Making a bootstrap see the offset charge of a Cooper-pair box with Josephson energy −2 cos φ − 3 cos 3φ

An island has H = 4(n − g)² + V in units of e²/2C, with V = −2 cos φ − 3 cos 3φ and offset charge g = 0.4. The phase has period 2π, and n = −i d/dφ counts Cooper pairs, with no cut-off. Bound the ground energy E₀.

Bounds, including those on the charging energy, ε and the shift, are rounded outwards (lower ones down, upper ones up). Gaps and percentages come from the printed numbers.

The charging energy is 4n² − 3.2n + 0.64. With u = exp(iφ), n − g has the same commutators as n, so squares alone can't prove more than the ground energy at g = 0. But charges are integers, which makes P = n(n − 1) nonnegative.

Subtracting
  0.5n(n − 1)
leaves the charging energy 3.5n² − 2.7n + 0.64, which is at least 0.1192 for all real n. Its offset can only raise the energy, so E₀ ≥ 0.1192 + min ε, where ε is the local energy of any exp F under 3.5n² + V. Take
  F = 0.48 cos φ + 0.08 cos 3φ
  ∂F = −0.48 sin φ − 0.24 sin 3φ
  ε = −0.504 − 0.32 cos φ − 0.48 cos 3φ + 0.4032 cos 4φ + 0.1008 cos 6φ
A sum of squares proves ε ≥ −1.09, so E₀ ≥ −0.9708. With more harmonics,
  F = 0.53 cos φ + 0.09 cos 3φ − 0.01 cos 4φ
  ε = −0.62195 − 0.1072 cos φ − 0.009275 cos 2φ − 0.0908 cos 3φ − 0.05915 cos 4φ − 0.0742 cos 5φ + 0.127575 cos 6φ − 0.0378 cos 7φ + 0.0028 cos 8φ
Now ε ≥ −0.88, so E₀ ≥ −0.7608. On the charge states −1, 0, 1, 2,
  H = [7.84, −1, 0, −1.5; −1, 0.64, −1, 0; 0, −1, 1.44, −1; −1.5, 0, −1, 10.24],
and the vector (0.14, 1, 0.67, 0.08) gives E₀ ≤ −0.17.

Level L imposes ⟨O†O⟩ ≥ 0 on products of up to L of V's exponentials, or up to L − 1 and one charge, and ⟨O†PO⟩ ≥ 0 on products of up to L − 1. The duals are checked exactly. The gap is the distance to the best upper bound, relative to the shift E₀(g) − E₀(0) ≈ 0.283.

L | free moments | lower bound without P | with P | gap | seconds
1 | 9 | −1.00 | −0.99 | 2.4 | 0.01
2 | 26 | −0.610 | −0.338 | 0.049 | 0.03
3 | 44 | −0.60694 | −0.32433 | 4.1×10⁻⁴ | 0.09
4 | 62 | −0.60691713 | −0.32421471 | 5.3×10⁻⁷ | 0.3

A trial state with |n| ≤ 30 gives E₀ ≤ −0.32421456. At g = 0, the last bound without P and a similar trial state put E₀(0) in [−0.60691713, −0.60691708], so the shift lies in [0.28270237, 0.28270257]. At level 2 the heaviest term with P is about 2.3 O†PO, with O ≈ 1 − 0.1u − 0.1u⁻¹, rounded to tenths and without any smaller terms.

kept at level 3 (selected cases) | lower bound | part of the full gain
no P | −0.6070 | 0%
only ⟨P⟩ ≥ 0 | −0.5556 | 18.2%
⟨O†PO⟩ with up to one exponential | −0.3372 | 95.5%
everything | −0.3244 | 100%

The last optimum without P has ⟨n⟩ = g and ⟨n(n − 1)⟩ = −0.097, which no integer charge allows.

As the offset varies:

g | E₀, from level 3 and a trial state
0.1 | [−0.582521, −0.582463]
0.2 | [−0.513763, −0.513690]
0.3 | [−0.416678, −0.416592]
0.5 | [−0.28460, −0.28439]